The saturation field of the spin-1 XXZ J₁–J₃ chain with biquadratic exchange

Each site n ∈ ℤ has a spin Sₙ of length 1 (ħ = 1), and

H = H₀ − h Sᶻ_total, with H₀ = Σₙ [SˣₙSˣₙ₊₁ + SʸₙSʸₙ₊₁ + 3 SᶻₙSᶻₙ₊₁ − 0.5 [SˣₙSˣₙ₊₃ + SʸₙSʸₙ₊₃ + (Sₙ·Sₙ₊₁)²] − 1.5 SᶻₙSᶻₙ₊₃].

Bracket h_sat, the least h at which the polarized state is a ground state.

Bounds and percentage ranges are rounded outwards (lower ends down, upper ends up), but values after ≈ are rounded to the nearest. Excesses come from the printed numbers.

The polarized state has ⟨H₀⟩ = 3 × 1 − 1.5 × 1 − 0.5 × 1 = 1 per site. A magnon (one spin lowered by a step) of momentum k costs h + T(k), with T(k) = −3 + 2 cos k − cos 3k.

With u = cos k, h + T = h − 4u³ + 5u − 3. This is h − 2 at k = 0 and h − 4 at k = π. Over all k, the largest root in h occurs at k ≈ 0.723π. Below it a magnon lowers the energy, so h_sat ≥ h₁ = (27 + 5√15)/9 ≈ 5.15166.

N magnons that change H₀ by E prove h_sat ≥ −E/N. A site named twice is lowered twice. On Bloch sums of the magnon pairs S₁S₁, S₁S₂, S₁S₄ and S₁S₅ with momentum 0, H₀ changes by [[−8, 3, −1, 0], [3, −3.5, 0, −1], [−1, 0, −7.5, 2], [0, −1, 2, −6]], with lowest level at most −10.2322, so h_sat ≥ 5.1161, not yet above h₁. Each row below limits the span from the first magnon to the last, in sites, which cramps the larger N.

N | greatest span | states | momentum | mean span | h_sat ≥ | above h₁?
2 | 48 | 49 | 0 | 3.2 | 5.3258 | yes
3 | 24 | 324 | 0.75π | 5.0 | 5.4191 | yes
4 | 12 | 430 | 0 | 4.3 | 5.6284 | yes
5 | 8 | 378 | π | 6.1 | 5.7173 | yes
6 | 6 | 216 | 0 | 5.9 | 5.7555 | yes

The six magnons favour S₁S₁S₄S₄S₇S₇ (77%), S₁S₁S₄S₄S₆S₇ (5.2%) and S₁S₂S₄S₄S₇S₇ (5.2%), with the rest spread over other configurations. A matrix-product state of bond dimension 16 has ⟨H₀⟩ ≤ −3.51822 and ⟨Sᶻ⟩ ≥ 0.33333 per site, which gives h_sat ≥ (1 + 3.51822)/(1 − 0.33333) ≥ 6.7772.

From above, H is the sum of the translates of

K = (1/3) (Sˣ₁Sˣ₂ + Sʸ₁Sʸ₂ + Sˣ₂Sˣ₃ + Sʸ₂Sʸ₃ + Sˣ₃Sˣ₄ + Sʸ₃Sʸ₄) + Sᶻ₁Sᶻ₂ + Sᶻ₂Sᶻ₃ + Sᶻ₃Sᶻ₄ − (1/2) (Sˣ₁Sˣ₄ + Sʸ₁Sʸ₄) − (3/2) Sᶻ₁Sᶻ₄ − (1/6) [(S₁·S₂)² + (S₂·S₃)² + (S₃·S₄)²] − h[(1/4) (Sᶻ₁ + Sᶻ₂ + Sᶻ₃ + Sᶻ₄)],

whose polarized state lies below all its states with 1, 2, 3 and 4 magnons beyond h ≈ 9.465, 9.743, 6.415 and 4.993 respectively (no larger number needs more than the highest of these), so h_sat ≤ 9.743. Longer runs of sites, and added terms that cancel between translates, give these upper bounds:

cluster | equal shares | best terms added | excess over 6.7772 | time
S₁…S₄ | 9.743 | 6.856 | 1.2% | 0.1 s
S₁…S₅ | 8.653 | 6.836 | 0.87% | 0.4 s

So 6.7772 ≤ h_sat ≤ 6.836, which exceeds h₁ by 31.5 to 32.7%. The lower bound comes from the matrix-product state, and the upper from the row S₁…S₅, by separate certificates that are not printed.

With coupling g on (Sₙ·Sₙ₊₁)², and 2, 3 and 4 magnons kept within spans of only 32, 16 and 10 sites, which can understate or hide their binding:

g | h₁ | reached at | from 2 to 4 magnons | best upper bound on S₁…S₅
−0.25 | (27 + 5√15)/9 ≈ 5.1517 | k ≈ 0.723π | 5.3067 (N = 4) | 6.4557
−0.75 | (27 + 5√15)/9 ≈ 5.1517 | k ≈ 0.723π | 6.0902 (N = 4) | 7.2511
−1 | (27 + 5√15)/9 ≈ 5.1517 | k ≈ 0.723π | 6.6040 (N = 4) | 7.6963
−1.5 | (27 + 5√15)/9 ≈ 5.1517 | k ≈ 0.723π | 7.6937 (N = 4) | 8.6538
−2 | (27 + 5√15)/9 ≈ 5.1517 | k ≈ 0.723π | 8.8294 (N = 4) | 9.6736